Two-electron density-matrix bounds for vinylene carbonate (C₃H₂O₃), (12e, 11o)

The model geometry is planar C2v, with these bond lengths in Å: C1–O1 1.19; C1–O2, C1–O3 1.36; C2–O2, C3–O3 1.36; C2–C3 1.33; C2–H1, C3–H2 1.07. Angles: O3–C1–O2 108°, H1–C2–O2 118°. H is the Coulomb Hamiltonian of 12 electrons in the 11 natural orbitals of a ¹A₁ CASSCF/cc-pVDZ solution, with 16 inner orbitals (9 a₁, 1 b₁, 6 b₂) kept full. This finite model is defined by its integrals in double precision, and its lower bounds say nothing about the continuum.

Orbitals (C2v labels; main atomic weights):
1 (a₂): π(C2–O2, C3–O3); O2/O3 2p 93%
2 (a₁): σ(C2–C3); C2/C3 2p 43%, C2/C3 2s 35%
3 (b₂): σ(C2–O2, C3–O3); O2/O3 2p 63%, C2/C3 2p 22%
4 (a₁): σ(C–O, C–C); C2/C3 2p 54%, O2/O3 2p 40%
5 (b₁): π(C1–O1); O1 2p 64%, C1 2p 21%
6 (b₁): π(C2–C3); C2/C3 2p 88%
7 (a₂): π*(C2–C3); C2/C3 2p 92%
8 (b₁): π*(C–O); C1 2p 56%, O1 2p 26%
9 (a₁): σ*(C2–O2, C3–O3); C2/C3 2p 41%, O2/O3 2p 27%
10 (b₂): σ*(C–O, C–C); C2/C3 2s 54%, C2/C3 2p 22%
11 (b₂): σ*(C2–C3); C2/C3 2p 73%, C2/C3 2s 8%

The determinant Φ with occupations |22222200000⟩ lies at −339.3591 hartree. E is H's lowest singlet eigenvalue, in millihartree (mEh) from there, and −E will be called the correlation energy. How closely does each positivity condition bound E, and what does it forbid?

Energy bounds are rounded outwards (lower ones down, upper ones up). The gaps and percentages that follow come from the printed numbers, and are rounded down where marked ≥.

⟨H⟩ is linear in the one- and two-electron density matrices (the moments), so its minimum under conditions that every state obeys is a lower bound, here certified in interval arithmetic. The minimizing moments are called the optimum. With annihilators a, occupations n = a†a and their total N, ⟨B†B⟩ ≥ 0 for any linear combination B of monomials aa (D), a†a† (Q) or a†a (G). For aaa (T1) or a†aa (T2), the three-electron terms cancel in ⟨B†B + BB†⟩ ≥ 0. The moments are spin-invariant, and obey the sum rules ⟨X(N − 12)⟩ = ⟨XS_z⟩ = 0 for X = 1 or a†a. So the 12 electrons form 21 singlet and 45 triplet pairs, and the 10 holes 15 and 30. The 1,027 distinct moments fill blocks of these sizes.
operators | A₁ | A₂ | B₁ | B₂
D, Q, spin 0 | 21 | 15 | 15 | 15
D, Q, spin 1 | 10 | 15 | 15 | 15
G, spin 0 | 31 | 30 | 30 | 30
G, spin 1 | 31 | 30 | 30 | 30
T1, spin 1/2 | 110 | 110 | 110 | 110
T1, spin 3/2 | 40 | 45 | 40 | 40
T2, spin 1/2 | 333 | 332 | 333 | 333
T2, spin 3/2 | 150 | 155 | 150 | 150

H couples Φ by V = 131 mEh to a function with occupations |22222020000⟩ that lies Δ = 719 above it, so those two alone reach about Δ/2 − √(V² + Δ²/4) = −23. Full CI (15,396 ¹A₁ functions) gives a state Ψ with the leading weights |22222200000⟩ 0.913, |22222020000⟩ 0.022, |22220202000⟩ 0.017, |22221102000⟩ 0.0045, |22212110001⟩ 0.0036, |21222110010⟩ 0.0036 and occupations 1.992, 1.985, 1.979, 1.977, 1.954, 1.932, 0.070, 0.051, 0.023, 0.021, 0.016. Ψ proves E ≤ −137.889 and is numerically exact, so a lower bound's gap to that is its own slack. Among cheaper upper bounds, CISD (136 functions) gives −128.9, CISDT (884 functions) gives −129.8 and CISDTQ (3,448 functions) gives −137.64.

In the ladder, Pauli caps each spin orbital at one electron. An eigenvalue is the least value of a condition's mean square over B with coefficients of norm 1, and the last column has those below −10⁻⁵ of the next two conditions, at each optimum.
conditions | E ≥ | gap | gap over −E | seconds | eigenvalues
D | −11534 | 11396.111 | 8265% | 0.4 | Q −5.0, G −30
D+Pauli | −7515 | 7377.111 | 5350% | 0.4 | Q −1.0, G −9.7
DQ | −1721 | 1583.111 | 1148% | 0.4 | G −3.4, T1 −0.49
DG | −162.8 | 24.911 | 18% | 0.6 | Q −0.041, T1 −0.038
DQG | −154.45 | 16.561 | 12% | 0.6 | T1 −0.0059, T2 −0.014
DQG+T1 | −145.05 | 7.161 | 5.2% | 1.9 | T2 −0.0068
DQG+T2 | −138.417 | 0.528 | 0.38% | 16 | T1 −0.00013
DQG+T1+T2 | −138.396 | 0.507 | 0.37% | 19 | –

D alone lets orbital 3 [σ(C2–O2, C3–O3)] hold 5.94 electrons, and Pauli closes 35% of the D gap.

The D+Pauli optimum violates Q, for example on orbitals 2 [σ(C2–C3)] and 4 [σ(C–O, C–C)]. For B = a†₂↑a†₄↑, B†B = (1−n₂↑)(1−n₄↑) = 1 − n₂↑ − n₄↑ + n₂↑n₄↑ has the rounded mean 0.000 in Ψ, but −0.986 in that optimum. In all, Q closes 79% of the D+Pauli gap. Imposing this inequality alone gives E ≥ −7265, or 4.3% of the gain from Q. All of Q on these 2 orbitals gives E ≥ −6800, or 12% of that gain.

The DQ optimum violates G, for example on orbitals 3 [σ(C2–O2, C3–O3)] and 6 [π(C2–C3)]. For B = a†₆↑a₃↓, B†B = n₃↓(1−n₆↑) = n₃↓ − n₃↓n₆↑ has the mean 0.033 in Ψ, but −0.903 in that optimum. In all, G closes 99% of the DQ gap. Imposing this inequality alone gives E ≥ −1714, or 0.4% of the gain from G. All of G on these 2 orbitals gives E ≥ −1712, or 0.6% of that gain.

The DG optimum violates Q, for example on orbitals 1 [π(C2–O2, C3–O3)] and 8 [π*(C–O)]. Take B₁ = a†₈↑a†₈↓ and B₂ = a†₁↑a†₁↓.
rounded mean of | Ψ | DG
B₁†B₁ = (1−n₈↑)(1−n₈↓) = 1 − n₈↑ − n₈↓ + n₈↑n₈↓ | 0.973 | 0.968
B₂†B₂ = (1−n₁↑)(1−n₁↓) = 1 − n₁↑ − n₁↓ + n₁↑n₁↓ | 0.001 | −0.001
B₁†B₂ = a₈↓a₈↑a†₁↑a†₁↓ = a†₁↑a†₁↓a₈↓a₈↑ | −0.016 | −0.063
The last column's −0.001 for B₂ is already impossible, and the cross term makes it worse. For B = B₁ + 10B₂, ⟨B†B⟩ = 0.968 − 100×0.001 − 20×0.063 = −0.392, against 0.753 in Ψ. In all, Q closes 34% of the DG gap. Imposing this 2×2 block alone gives E ≥ −162.5, or 3.6% of the gain from Q. All of Q on these 2 orbitals gives E ≥ −162.1, or 8.4% of that gain.

The DQG optimum violates T1, for example on orbitals 5 [π(C1–O1)], 6 [π(C2–C3)] and 8 [π*(C–O)]. For B = a₈↑a₆↑a₅↑ (braces are anticommutators), {B†, B} = n₅↑n₆↑n₈↑ + (1−n₅↑)(1−n₆↑)(1−n₈↑) = 1 − n₅↑ − n₆↑ − n₈↑ + n₅↑n₆↑ + n₅↑n₈↑ + n₆↑n₈↑ has the mean 0.0016 in Ψ, but −0.0019 in that optimum. In all, T1 closes 57% of the DQG gap. Imposing this inequality alone gives E ≥ −154.34, or 1.2% of the gain from T1. All of T1 on these 3 orbitals gives E ≥ −154.34, or 1.2% of that gain.

The DQG optimum violates T2, for example on orbitals 5 [π(C1–O1)], 6 [π(C2–C3)], 7 [π*(C2–C3)] and 8 [π*(C–O)]. Take B₁ = a†₇↓a₈↓a₆↑ and B₂ = a†₇↓a₈↓a₅↑.
rounded mean of | Ψ | DQG
{B₁†, B₁} = n₆↑(1−n₇↓)n₈↓ + (1−n₆↑)n₇↓(1−n₈↓) = n₇↓ − n₆↑n₇↓ + n₆↑n₈↓ − n₇↓n₈↓ | 0.0466 | 0.0428
{B₂†, B₂} = n₅↑(1−n₇↓)n₈↓ + (1−n₅↑)n₇↓(1−n₈↓) | 0.0060 | 0.0016
{B₁†, B₂} = [(1−n₇↓)n₈↓ − n₇↓(1−n₈↓)]a†₆↑a₅↑ = −(n₇↓ − n₈↓)a†₆↑a₅↑ | 0.0134 | 0.0129
In the last column the cross term's size exceeds the Cauchy–Schwarz limit √(0.0428×0.0016) = 0.0083. For B = B₁ − 3B₂, ⟨B†B + BB†⟩ = 0.0428 + 9×0.0016 − 6×0.0129 = −0.0202, against 0.0202 in Ψ. In all, T2 closes 97% of the DQG gap. Imposing this 2×2 block alone gives E ≥ −154.38, or 0.4% of the gain from T2. All of T2 on these 4 orbitals gives E ≥ −154.25, or 1.2% of that gain.

The DQG+T1 optimum violates T2, for example on orbitals 1 [π(C2–O2, C3–O3)], 7 [π*(C2–C3)] and 8 [π*(C–O)]. Take B₁ = a†₈↓a₈↑a₇↑ and B₂ = a†₁↓a₇↑a₁↑.
rounded mean of | Ψ | DQG+T1
{B₁†, B₁} = n₇↑n₈↑(1−n₈↓) + (1−n₇↑)(1−n₈↑)n₈↓ = n₈↓ + n₇↑n₈↑ − n₇↑n₈↓ − n₈↑n₈↓ | 0.00175 | 0.00234
{B₂†, B₂} = n₁↑(1−n₁↓)n₇↑ + (1−n₁↑)n₁↓(1−n₇↑) | 0.00178 | 0.00141
{B₁†, B₂} = −[n₇↑ + (1−n₇↑)]a†₁↓a†₈↑a₈↓a₁↑ = −a†₁↓a†₈↑a₈↓a₁↑ | 0.00150 | 0.00220
In the last column the cross term's size exceeds the Cauchy–Schwarz limit √(0.00234×0.00141) = 0.00182. For B = B₁ − B₂, ⟨B†B + BB†⟩ = 0.00234 + 0.00141 − 2×0.00220 = −0.00065, against 0.00053 in Ψ. In all, T2 closes 93% of the DQG+T1 gap. Imposing this 2×2 block alone gives E ≥ −144.98, or 1.1% of the gain from T2. All of T2 on these 3 orbitals gives E ≥ −144.98, or 1.1% of that gain.

The optima's moments, here and above, are uncertified. In this selection, n with no arrow counts both spins, and S is an orbital's spin.
rounded mean of | Ψ | DQG+T1+T2 | DQG+T1 | DQG | DQ
n₁ | 1.992 | 1.991 | 1.991 | 1.988 | 1.312
n₂ | 1.985 | 1.985 | 1.984 | 1.982 | 1.210
n₃ | 1.979 | 1.979 | 1.977 | 1.974 | 1.135
n₄ | 1.977 | 1.976 | 1.974 | 1.974 | 1.145
n₅ | 1.954 | 1.954 | 1.954 | 1.953 | 1.336
n₆ | 1.932 | 1.932 | 1.927 | 1.923 | 1.143
n₇ | 0.070 | 0.070 | 0.074 | 0.082 | 1.012
n₈ | 0.051 | 0.051 | 0.054 | 0.053 | 1.001
n₉ | 0.023 | 0.023 | 0.028 | 0.029 | 0.976
n₁₀ | 0.021 | 0.021 | 0.022 | 0.023 | 0.870
n₁₁ | 0.016 | 0.016 | 0.017 | 0.020 | 0.860
a†₇↑a†₇↓a₆↓a₆↑ | −0.150 | −0.150 | −0.153 | −0.155 | −0.001
a†₈↑a†₈↓a₅↓a₅↑ | −0.133 | −0.133 | −0.134 | −0.136 | 0.000
a†₉↑a†₉↓a₃↓a₃↑ | −0.049 | −0.049 | −0.049 | −0.050 | 0.175
S₆·S₇ | −0.006 | −0.006 | −0.005 | −0.006 | 0.039
S₅·S₆ | −0.005 | −0.005 | −0.006 | −0.006 | −0.002

So −138.396 ≤ E ≤ −137.889. CISD provably holds at least 128.9/154.45 ≥ 83.4% of the correlation energy by DQG, and 128.9/138.396 ≥ 93.1% by DQG+T1+T2.